Solvable potentials from below for a quartic potential on the line

(a) A particle on the line has H = −d²/dx² + V with V = x⁴ − |x|³/2 + |x| (ħ²/2m = 1). E₀ < E₁ < … are its levels among odd states. Bound the first levels from below, each by its own solvable potential, and enclose the spacing E₁ − E₀.
(b) As in (a), with V = x⁴ − |x|³/2 + 9|x|.

Bounds are rounded outwards (lower ones down, upper ones up). Percentages and bounds on E₁ − E₀ come from the rounded numbers as printed.

(a) Writing ψ = xf(|x|) makes f a radial function in 3 dimensions, with ∇²f = f″ + 2f′/x and weight x². Below, x stands for |x|.

By the min–max principle, V ≥ V₀ + C everywhere puts each level at least C above the matching level of V₀. The best V₀ can differ for each n.

Level n = 0. The harmonic potential V₀ = 16x²/9 has levels eₙ = (4/3)(4n + 3). Since
  V − V₀ + 3/10 = x⁴ − x³/2 − 16x²/9 + x + 3/10 = x(x − 1)²(x + 3/2) + (2/9)(x − 9/8)² + 3/160 ≥ 0
min–max gives E₀ ≥ 4 − 3/10 = 37/10.

Level n = 1. The harmonic potential V₀ = 25x²/9 has levels eₙ = (5/3)(4n + 3). Since
  V − V₀ + 5/3 = x⁴ − x³/2 − 25x²/9 + x + 5/3 = x(x − 4/3)²(x + 13/6) + (11/9)(x − 7/6)² + 1/324 ≥ 0
min–max gives E₁ ≥ 35/3 − 5/3 = 10.

Level n = 2. The harmonic potential V₀ = 4x² has levels eₙ = 2(4n + 3). Since
  V − V₀ + 13/3 = x⁴ − x³/2 − 4x² + x + 13/3 = x(x − 3/2)²(x + 5/2) + (5/4)(x − 37/20)² + 53/960 ≥ 0
min–max gives E₂ ≥ 22 − 13/3 = 53/3.

Upper bounds. The eigenvalues of H on any two-dimensional subspace, its Ritz values, lie above E₀ and E₁ in turn. Take φ = x² e^(−4x) and the orthogonal χ = (x − 7/8)φ. Matrix elements are taken as (g, Hh) = ∫(g′h′ + Vgh). Averaging over the normalized φ², ⟨xⁿ⁺¹⟩/⟨xⁿ⟩ = (n + 7)/8, so ⟨1/x²⟩ = 32/15, ⟨1/x⟩ = 4/3, ⟨x⟩ = 7/8, ⟨x²⟩ = 7/8, ⟨x³⟩ = 63/64, ⟨x⁴⟩ = 315/256, ⟨x⁵⟩ = 3465/2048 and ⟨x⁶⟩ = 10395/4096. Then
  (φ, Hφ) = ⟨x⁴ − x³/2 + x + 16 − 16/x + 4/x²⟩ = 315/256 − 63/128 + 7/8 + 16 − 64/3 + 128/15 = 6161/1280
  (φ, Hχ) = ⟨x⁵ − 11x⁴/8 + 7x³/16 + x² + 121x/8 − 34 + 20/x − 7/(2x²)⟩ = 3465/2048 − 3465/2048 + 441/1024 + 7/8 + 847/64 − 34 + 80/3 − 112/15 = −1331/5120
  (χ, Hχ) = ⟨x⁶ − 9x⁵/4 + 105x⁴/64 + 79x³/128 + 57x²/4 − 3279x/64 + 225/4 − 91/(4x) + 49/(16x²)⟩ = 10395/4096 − 31185/8192 + 33075/16384 + 4977/8192 + 399/32 − 22953/512 + 225/4 − 91/3 + 98/15 = 118459/81920
  ‖χ‖² = ⟨x² − 7x/4 + 49/64⟩ = 7/8 − 49/32 + 49/64 = 7/64
The Ritz values solve (E − 6161/1280)(E − 118459/8960) = 1771561/2867200, so E₀ ≤ 80793/8960 − √((18833/4480)² + 1771561/2867200) < 4.8 and E₁ ≤ 80793/8960 + √((18833/4480)² + 1771561/2867200) < 13.3.

So 3.7 ≤ E₀ ≤ 4.8 and 10.0 ≤ E₁ ≤ 13.3, which gives 5.2 ≤ E₁ − E₀ ≤ 9.6. Numerically (not certified) the levels are 4.16, 11.53 and 20.58, so the lower bounds 3.7, 10.0 and 17.6 miss by 6.2%, 21% and 40% of the first spacing.

(b) Level n = 0. The isotonic potential V₀ = 1521x²/256 − 495/(4096x²) has levels eₙ = (39/16)(4n + 87/32). Since
  x²(V − V₀ − 27/8) = x⁶ − x⁵/2 − 1521x⁴/256 + 9x³ − 27x²/8 + 495/4096 = (x − 3/8)²[(x − 11/8)²(x² + 3x + 5/11) + 29x²/2816 + 125x/1024] + 41x²/16384 + 363x/65536 ≥ 0
min–max gives E₀ ≥ 3393/512 + 27/8 = 5121/512.

Level n = 1. The isotonic potential V₀ = 3969x²/625 − 141/(2500x²) has levels eₙ = (63/25)(4n + 72/25). Since
  x²(V − V₀ − 41/16) = x⁶ − x⁵/2 − 3969x⁴/625 + 9x³ − 41x²/16 + 141/2500 = (x − 3/2)²[(x − 1/4)²(x² + 3x + 9961/30000) + 2149x/180000 + 2071/480000] + 19x⁴/3750 + 1133x³/45000 ≥ 0
min–max gives E₁ ≥ 10836/625 + 41/16 = 199001/10000.

Level n = 2. The harmonic potential V₀ = 4624x²/625 has levels eₙ = (68/25)(4n + 3). Since
  V − V₀ + 9/40 = x⁴ − x³/2 − 4624x²/625 + 9x + 9/40 = x(x − 7/4)²(x + 3) + (5/128)(x − 12/5)² + 3x²/80000 ≥ 0
min–max gives E₂ ≥ 748/25 − 9/40 = 5939/200.

Upper bounds. Take φ = x^(3/2) e^(−4x) and the orthogonal χ = (x − 3/4)φ. Averaging over the normalized φ², ⟨xⁿ⁺¹⟩/⟨xⁿ⟩ = (n + 6)/8, so ⟨1/x²⟩ = 16/5, ⟨1/x⟩ = 8/5, ⟨x⟩ = 3/4, ⟨x²⟩ = 21/32, ⟨x³⟩ = 21/32, ⟨x⁴⟩ = 189/256, ⟨x⁵⟩ = 945/1024 and ⟨x⁶⟩ = 10395/8192. Then
  (φ, Hφ) = ⟨x⁴ − x³/2 + 9x + 16 − 12/x + 9/(4x²)⟩ = 189/256 − 21/64 + 27/4 + 16 − 96/5 + 36/5 = 2857/256
  (φ, Hχ) = ⟨x⁵ − 5x⁴/4 + 3x³/8 + 9x² + 37x/4 − 28 + 51/(4x) − 27/(16x²)⟩ = 945/1024 − 945/1024 + 63/256 + 189/32 + 111/16 − 28 + 102/5 − 27/5 = 23/256
  (χ, Hχ) = ⟨x⁶ − 2x⁵ + 21x⁴/16 + 279x³/32 + 5x²/2 − 623x/16 + 157/4 − 99/(8x) + 81/(64x²)⟩ = 10395/8192 − 945/512 + 3969/4096 + 5859/1024 + 105/64 − 1869/64 + 157/4 − 99/5 + 81/20 = 16805/8192
  ‖χ‖² = ⟨x² − 3x/2 + 9/16⟩ = 21/32 − 9/8 + 9/16 = 3/32
The Ritz values solve (E − 2857/256)(E − 16805/768) = 529/6144, so E₀ ≤ 793/48 − √((4117/768)² + 529/6144) < 11.2 and E₁ ≤ 793/48 + √((4117/768)² + 529/6144) < 21.9.

So 10.0 ≤ E₀ ≤ 11.2 and 19.9 ≤ E₁ ≤ 21.9, which gives 8.7 ≤ E₁ − E₀ ≤ 11.9. Numerically (not certified) the levels are 10.48, 20.37 and 30.97, so the lower bounds 10.0, 19.9 and 29.6 miss by 4.9%, 4.8% and 14% of the first spacing.